He⁺ in a harmonic well and in an electric field of 0.15, m = 2: a two-sided bound from Temple's inequality, and the terms that raise the lower bound

An electron moves at distance r from a nucleus of charge 2 fixed at the origin. A harmonic trap centred on the origin has frequency 0.25 along z and 0 across. An electric field of 0.15 is parallel to z. E is the lowest level with angular momentum 2 about the z axis. In atomic units
  H = −∇²/2 + V, with V = −2/r + 3z/20 + z²/32.
The task is to bound E from both sides, without a basis set. Proved bounds are rounded outwards at each step, starting from unrounded values. The window and the final percentages come from the printed energies, and a number after “at most” is rounded up.

The configurations are |z| ≤ r. The lowest state is unique and has no nodes beyond those that its symmetry forces, so it is χ times a function of r and z, where χ = (x + iy)². As ∇²χ = 0, ∇²(χf) = χΔf, where Δf = ∇²f + 2∇χ·∇f/χ. Then
  |∇r|² = 1, |∇z|² = 1, ∇r·∇z = z/r, Δr = 6/r, Δz = 0.

Let E₁ be the next level among states of this form, or the start of their continuum if there is none. On these states (H − E)(H − E₁) ≥ 0, as no level lies between. For a trial state with mean ⟨H⟩ < E₁ and variance σ² = ⟨H²⟩ − ⟨H⟩², that gives
  ⟨H⟩ − σ²/(E₁ − ⟨H⟩) ≤ E ≤ ⟨H⟩ (Temple's inequality).
E₁ may be replaced by a proved lower bound that is still above ⟨H⟩, but not by a variational estimate, which is too high. So first bound E₁ from below.

Share the kinetic energy between K = −κ∇²/2 − 2/r and L = −η²∇²/2 + 3z/20 + z²/32, with κ + η² = 1.
Take K first. This is hydrogen-like, with levels −2/(κn²), and among all states with this angular momentum about the axis there is one with n = 3 below those with n = 4. So its two lowest levels are at least K₀ = −2/(9κ) and K₁ = −1/(8κ).
Now take L. This is an oscillator with frequencies 0 across the axis and 0.25η along it, whose potential is lowest at −0.18. Motion across the axis is free, so the spectrum is continuous from its lowest point. So its two lowest levels are at least L₀ = 0.125η − 0.18 and L₁ = 0.125η − 0.18.
By Weyl's inequality, E₁ is at least K₁ + L₀ and at least K₀ + L₁. Scan η from 0 to 0.95 in steps of 0.05. Some of the results, including the best, are:
  η | K₁ + L₀ | K₀ + L₁
  0 | −0.3050 | −0.4023
  0.3 | −0.2799 | −0.3868
  0.6 | −0.3004 | −0.4523
  0.9 | −0.7254 | −1.2371
  0.35 | −0.2788 | −0.3895
The best is η = 0.35, which proves E₁ ≥ −0.2788.

Another way is to use 1/r ≤ 1/ρ, where ρ is the distance from the axis. The motions along and across the axis then separate. Across it, there is a two-dimensional hydrogen-like atom, with levels −2/n², and with this angular momentum the lowest two have n = 5/2 and 7/2, and are −8/25 and −8/49. Along it, there is an oscillator of frequency 0.25, whose two lowest levels of this symmetry are −0.055 and 0.195. Exciting one or the other gives at least −0.2183 or −0.1250, which proves E₁ ≥ −0.2183.

The better of these is E₁ ≥ −0.2183. Now take ψ = χP exp(−S). For any function g,
  H(χg exp(−S)) = χ(Wg + ∇S·∇g − Δg/2) exp(−S), with W = V + ΔS/2 − |∇S|²/2.
The variance is the mean square of Hψ/ψ − ⟨H⟩, the deviation of the local energy. Each round shows how much of it lies in a few regions, but chooses its term by scanning a fixed list of 16 terms for P and 3 for S, with S limited to three terms in all. A constant in a denominator is tried at two values, and the better is used. Terms are ranked by the lower bound that they give, or by ⟨H⟩ if they give none. The best term, one of the next four, the one with the lowest ⟨H⟩ and a few drawn at random are shortlisted and optimized more thoroughly, and the best of them is kept. A large variational calculation, which is no part of the proof, is done first to set the regions and the constants, to measure gains and to judge when to stop.
The tables below are only computed. Those of the shortlists use unrounded values, and leave out near-ties with the best. For each state that is kept, P is optimized again after S is rounded, and ⟨H⟩ and σ² are enclosed by quadrature with rigorous error bounds.

Start with S = 0.86r and P = 1. The local energy is
  W = 0.58/r − 0.3698 + 0.15z + 0.03125z²,
so its mean and variance follow from those of its terms, which are shown rounded:
  term | mean | covariances with the terms so far
  1/r | 0.28667 | 0.01644
  z | 0.0000 | 0.0000, 2.704
  z² | 2.7042 | −0.1938, 0.000, 20.11
Then ⟨H⟩ ≈ −0.11903 and σ² ≤ 0.0790. As ⟨H⟩ is above −0.2183, this gives no lower bound yet.

Round 1. Of four regions, which may overlap, those with the most variance are:
  region | probability | share of σ² | mean deviation there
  r < 3 | 26% | 8% | 0.04
  r > 8 | 2% | 10% | 0.17
  z > 0.025 | 49% | 70% | 0.19
With S = αr, some shortlisted terms for P have these values of ∇S·∇g − Δg/2:
  g = z²: 2αz²/r − 1
  g = 1/(10 + r): 3/(r(10 + r)²) − α/(10 + r)² − 1/(10 + r)³
  g = z/(3 + r): αz/(r(3 + r)) + 4z/(r(3 + r)²) − αz/(3 + r)² − z/(3 + r)³
  g = z: αz/r
With all the parameters optimized again for each shortlisted term:
  term | its coefficient | ⟨H⟩ | σ² | lower bound
  z² in P | −0.028 | −0.1399 | 0.0576 | none
  1/(10 + r) in P | −9.3 | −0.1224 | 0.0721 | none
  z in S | 0.26 | −0.2302 | 0.0265 | −2.46
  z/(3 + r) in P | −2.1 | −0.2536 | 0.0155 | −0.693
  z in P | −0.24 | −0.2448 | 0.0208 | −1.030
Keep z/(3 + r) in P. Rounded, S = 0.76r and P = 1 − 2.1z/(3 + r).
Then ⟨H⟩ ≈ −0.25329 and σ² ≤ 0.0155. Temple's correction is at most 0.0155/0.0349 ≤ 0.445, which proves −0.699 ≤ E ≤ −0.2532.

Round 2. Of four regions, which may overlap, those with the most variance are:
  region | probability | share of σ² | mean deviation there
  r > 8 | 5% | 29% | 0.06
  z < −4 | 6% | 21% | 0.10
  z > 0.025 | 18% | 42% | 0.11
With S = αr, some shortlisted terms for P have these values of ∇S·∇g − Δg/2:
  g = z³: 3αz³/r − 3z
  g = rz: 2αz − 4z/r
  g = z/(10 + r): αz/(r(10 + r)) + 4z/(r(10 + r)²) − αz/(10 + r)² − z/(10 + r)³
With all the parameters optimized again for each shortlisted term:
  term | its coefficient | ⟨H⟩ | σ² | lower bound
  z³ in P | 0.0011 | −0.2587 | 0.0137 | −0.599
  rz in P | 0.0019 | −0.2541 | 0.0155 | −0.688
  z/(10 + r) in P | −1.1 | −0.2532 | 0.0152 | −0.689
  z² in P | 0.0042 | −0.2545 | 0.0152 | −0.675
  z² in S | 0.027 | −0.2622 | 0.0108 | −0.508
Keep z² in S. Rounded, S = 0.65r + 0.03z² and P = 1 − 2.4z/(3 + r).
Then ⟨H⟩ ≈ −0.26175 and σ² ≤ 0.0108. Temple's correction is at most 0.0108/0.0434 ≤ 0.249, which proves −0.511 ≤ E ≤ −0.2617.

Round 3. Of four regions, which may overlap, those with the most variance are:
  region | probability | share of σ² | mean deviation there
  r < 3 | 11% | 12% | 0.04
  r > 8 | 8% | 19% | 0.01
  z > 0.025 | 18% | 65% | 0.12
With S = αr + βz², some shortlisted terms for P have these values of ∇S·∇g − Δg/2:
  g = z/(10 + r): αz/(r(10 + r)) + 2βz/(10 + r) + 4z/(r(10 + r)²) − αz/(10 + r)² − 2βz³/(r(10 + r)²) − z/(10 + r)³
  g = rz²: −r − 5z²/r + 3αz² + 4βrz² + 2βz⁴/r
  g = r: −3/r + α + 2βz²/r
  g = z: αz/r + 2βz
With all the parameters optimized again for each shortlisted term:
  term | its coefficient | ⟨H⟩ | σ² | lower bound
  z/(10 + r) in P | −4.8 | −0.26212 | 0.00927 | −0.474
  z in S | 0.56 | −0.28266 | 3.22×10⁻⁴ | −0.2877
  rz² in P | 0.0010 | −0.26493 | 0.0104 | −0.488
  r in P | −0.036 | −0.26209 | 0.00974 | −0.485
  z in P | −0.13 | −0.26199 | 0.00957 | −0.481
Keep z in S. Rounded, S = 0.62r + 0.086z² + 0.57z and P = 1 + 0.3z/(3 + r).
Then ⟨H⟩ ≈ −0.282694 and σ² ≤ 3.24×10⁻⁴. Temple's correction is at most 3.24×10⁻⁴/0.0643 ≤ 0.00504, which proves −0.28774 ≤ E ≤ −0.28269.

Round 4. Of four regions, which may overlap, those with the most variance are:
  region | probability | share of σ² | mean deviation there
  r > 8 | 14% | 29% | 0.010
  z < −4 | 7% | 32% | 0.010
  z > 0.025 | 8% | 35% | −0.011
With S = αr + βz² + γz, some shortlisted terms for P have these values of ∇S·∇g − Δg/2:
  g = z: αz/r + γ + 2βz
  g = rz²: −r − 5z²/r + 3αz² + 2γrz + γz³/r + 4βrz² + 2βz⁴/r
  g = rz: −4z/r + 2αz + γr + γz²/r + 2βrz + 2βz³/r
  g = r²z²: −r² − 11z² + 4αrz² + 2γr²z + 2γz³ + 4βr²z² + 4βz⁴
  g = r: −3/r + α + γz/r + 2βz²/r
  g = r²z: −9z + 3αrz + γr² + 2γz² + 2βr²z + 4βz³
With all the parameters optimized again for each shortlisted term:
  term | its coefficient | ⟨H⟩ | σ² | lower bound
  z in P | −0.19 | −0.282823 | 2.53×10⁻⁴ | −0.28674
  rz² in P | −0.00086 | −0.283063 | 1.58×10⁻⁴ | −0.28550
  rz in P | 0.0063 | −0.283032 | 1.90×10⁻⁴ | −0.28596
  r²z² in P | −0.000069 | −0.283071 | 1.63×10⁻⁴ | −0.28558
  r in P | −0.054 | −0.282921 | 2.17×10⁻⁴ | −0.28628
  r²z in P | 0.00048 | −0.283045 | 1.86×10⁻⁴ | −0.28592
Keep rz² in P, although r²z² in P gives a lower ⟨H⟩. Rounded, S = 0.625r + 0.075z² + 0.57z and P = 1 + 0.35z/(3 + r) − 0.0009rz².
Then ⟨H⟩ ≈ −0.283067 and σ² ≤ 1.59×10⁻⁴. Temple's correction is at most 1.59×10⁻⁴/0.0647 ≤ 0.00246, which proves −0.28553 ≤ E ≤ −0.28306.

Round 5. Of four regions, which may overlap, those with the most variance are:
  region | probability | share of σ² | mean deviation there
  r < 3 | 6% | 37% | −0.004
  r > 8 | 13% | 27% | 0.005
  z > 0.025 | 8% | 52% | −0.006
With S = αr + βz² + γz, some shortlisted terms for P have these values of ∇S·∇g − Δg/2:
  g = z²: −1 + 2αz²/r + 2γz + 4βz²
  g = 1/(20 + r²): 7/(20 + r²)² − 2αr/(20 + r²)² − 2γz/(20 + r²)² − 4βz²/(20 + r²)² − 4r²/(20 + r²)³
With all the parameters optimized again for each shortlisted term:
  term | its coefficient | ⟨H⟩ | σ² | lower bound
  z² in P | 0.039 | −0.283217 | 5.97×10⁻⁵ | −0.28414
  1/(20 + r²) in P | −5.3 | −0.283089 | 1.38×10⁻⁴ | −0.28522
  rz in P | −0.0090 | −0.283067 | 1.33×10⁻⁴ | −0.28513
Keep z² in P. Rounded, S = 0.635r + 0.1z² + 0.6z and P = 1 + 0.63z/(3 + r) − 0.003rz² + 0.038z².
Then ⟨H⟩ ≈ −0.2832136 and σ² ≤ 6.04×10⁻⁵. Temple's correction is at most 6.04×10⁻⁵/0.0649 ≤ 9.31×10⁻⁴, which proves −0.284145 ≤ E ≤ −0.283213.
Only five rounds were planned, so stop here.

The window is 9.3×10⁻⁴ wide. The large variational calculation gives E ≈ −0.283296 and E₁ ≤ −0.1849 (computed). So 91% of the window lies below E, and a better bound on E₁ could cut Temple's correction by at most 34%.